Is there a gap in the truncated ν = 1/3 Haldane pseudopotential on a thin cylinder?

Spinless fermions fill an infinite row of Landau orbitals, at any filling, with H = Σ(nᵢnᵢ₊₂ + κqᵢ†qᵢ), qᵢ = cᵢ₊₁cᵢ₊₂ − λcᵢcᵢ₊₃, κ = 1/2 and λ = 1. Each nᵢnᵢ₊₂ is shared equally by the two four-site terms that contain it. In occupation numbers H = Σhᵢ, where hᵢ acts on 4 consecutive sites as P₁ + (1/2)P₂ + P₃ + 2P₄, with orthogonal projectors on
P₁: |0110⟩ − |1001⟩
P₂: the span of |0101⟩, |1010⟩
P₃: the span of |0111⟩, |1011⟩, |1101⟩, |1110⟩
P₄: |1111⟩
Bound Δ, the infimum of the positive spectrum over all finite defects and domain walls between zero-energy states.

All bounds are rounded outwards (lower ones down, upper ones up). The percentage width comes from the printed bounds, as does the percentage after “at least”, which is rounded down.

The moves conserve the count N(1). Up to period 3, the repeating pattern on which no term acts is 0.

Upper bounds. H maps a finite defect in such patterns only to other shapes and positions of it, and any positive level among these is at least Δ. A search of hundreds of defects for low levels gave these examples:
- …000 100011 000…, …000 1001001 000… and …000 110001 000… form a closed class, which stays in place. On it 2H = [[1,−1,0], [−1,2,−1], [0,−1,1]]. Here there is 1 zero mode, and the next level is 1/2.
- …000 11000011 000…, …000 100100011 000…, …000 110001001 000…, …000 1001001001 000… and …000 1000110001 000… form a closed class, which stays in place. On it 2H = [[2,−1,−1,0,0], [−1,2,0,−1,0], [−1,0,2,−1,0], [0,−1,−1,3,−1], [0,0,0,−1,1]]. Here there is 1 zero mode, and the next level is at most 0.4150, a root of 4x³ − 16x² + 18x − 5.
- …000 1100011 000…, …000 10010011 000…, …000 11001001 000…, …000 10001101 000…, …000 10110001 000… and …000 100101001 000… form a closed class, which stays in place. On it 2H = [[2,−1,−1,0,0,0], [−1,3,0,−1,0,−1], [−1,0,3,0,−1,−1], [0,−1,0,4,0,0], [0,0,−1,0,4,0], [0,−1,−1,0,0,4]]. Here the lowest level is at most 0.3193, a root of 4x³ − 18x² + 21x − 5.

On 5 sites, h₁+h₂ splits the strings on which it acts into connected classes:
00101 (and 1 more with this spectrum): 1/2
00110 01001 (and 1 more with this spectrum): [[1,−1], [−1,1]]/2, eigenvalues 0, 1
00111 (and 3 more with this spectrum): 1
01011 (and 1 more with this spectrum): 3/2
01101 10011 (and 1 more with this spectrum): [[3,−1], [−1,1]]/2, characteristic polynomial 2x² − 4x + 1, eigenvalues (2 − √2)/2, (2 + √2)/2
01110 (and 3 more with this spectrum): 2
01111 (and 1 more with this spectrum): 3
11111: 4

On 7 sites, h₁+h₂+h₃+h₄ has these lowest classes:
0000101 (and 3 more with this spectrum): 1/2
0000110 0001001 (and 3 more with this spectrum): [[1,−1], [−1,1]]/2, eigenvalues 0, 1
0000111 (and 6 more with this spectrum): 1
0001101 0010011 (and 1 more with this spectrum): [[3,−1], [−1,1]]/2, characteristic polynomial 2x² − 4x + 1, eigenvalues (2 − √2)/2, (2 + √2)/2
0010110 0011001 0100101 (and 1 more with this spectrum): [[4,−1,0], [−1,2,−1], [0,−1,2]]/2, characteristic polynomial 4x³ − 16x² + 18x − 5, eigenvalues 0.415, 1.34, 2.24
0011010 0100110 0101001 (and 1 more with this spectrum): [[4,−1,0], [−1,2,−1], [0,−1,3]]/2, characteristic polynomial 8x³ − 36x² + 48x − 17, eigenvalues 0.560, 1.67, 2.27
0101101 0110011 1001011 (and 1 more with this spectrum): [[6,−1,0], [−1,2,−1], [0,−1,4]]/2, characteristic polynomial 4x³ − 24x² + 42x − 19, eigenvalues 0.699, 2.17, 3.13
0110001 1000110 1001001: [[1,0,−1], [0,1,−1], [−1,−1,2]]/2, eigenvalues 0, 1/2, 3/2
0110101 1001101 1010011 (and 1 more with this spectrum): [[5,−1,0], [−1,4,−1], [0,−1,2]]/2, characteristic polynomial 8x³ − 44x² + 72x − 33, eigenvalues 0.770, 1.88, 2.85

Lower bounds. Let εₘ be the least nonzero level of m consecutive terms with open ends. Terms more than 3 apart commute, so their products are ≥ 0, and ‖h‖ ≤ 2. Squaring the block and adding its translates, as Knabe did, then gives Δ ≥ (mεₘ − 3² × 2)/(m − 3), which no length below makes positive. More flexibly, a semidefinite program makes Σᵢⱼhᵢhⱼ/(m − |i − j|) − γΣhᵢ/m + Y⊗1 − 1⊗Y ≥ 0 on the block, where Y acts on the excited states of m − 1 terms, within each class of strings that they connect. Over all translates Y cancels and only distant products are missing, so H² ≥ γH and Δ ≥ γ.
m | largest matrix | εₘ ≥ | in the class of | unknowns in Y | γ | seconds
4 | 3 | 0.2928 | 0001101 | 58 | none | 0.1
5 | 6 | 0.1339 | 01100011 | 138 | none | 0.2
6 | 6 | 0.1339 | 001100011 | 327 | none | 0.5
7 | 10 | 0.1339 | 0001100011 | 760 | 0.260 | 4
8 | 10 | 0.1339 | 00001100011 | 1756 | 0.261 | 12
9 | 20 | 0.1339 | 000001100011 | 4051 | 0.261 | 39

What mattered at m = 8. Each version of that inequality is limited by a worst block state (uncertified), whose products at distance 0, 1, … add up to about the best γ, in units of its energy. With Y = 0 it has 13, 25, ≈0, 12, 12, ≈0, 25, 13% of its energy on successive terms (averaged over degenerate states), whereas Y forces equal shares.
version | % of its energy in the leading parts of h | products by distance | γ
Y = 0 | P₁: 75, P₃: 25 | 1.000, −0.574, ≈0, −0.563, ≈0, ≈0, ≈0, ≈0 | none
no products beyond distance 3 | P₁: 100 | 1.000, ≈0, ≈0, −1.000 | none
full | P₁: 100 | 1.000, ≈0, ≈0, −0.771, ≈0, ≈0, 0.032, ≈0 | 0.261

So 0.261 ≤ Δ ≤ 0.3193, a width of 18% of the upper bound. The level ε₉ ≤ 0.1340, with 17, 25, ≈0, ≈0, 17, ≈0, ≈0, 25, 17% (100% in all before rounding) of its energy on successive terms (averaged over its degenerate states), lies at least 48% below Δ: the ends put it inside the bulk gap.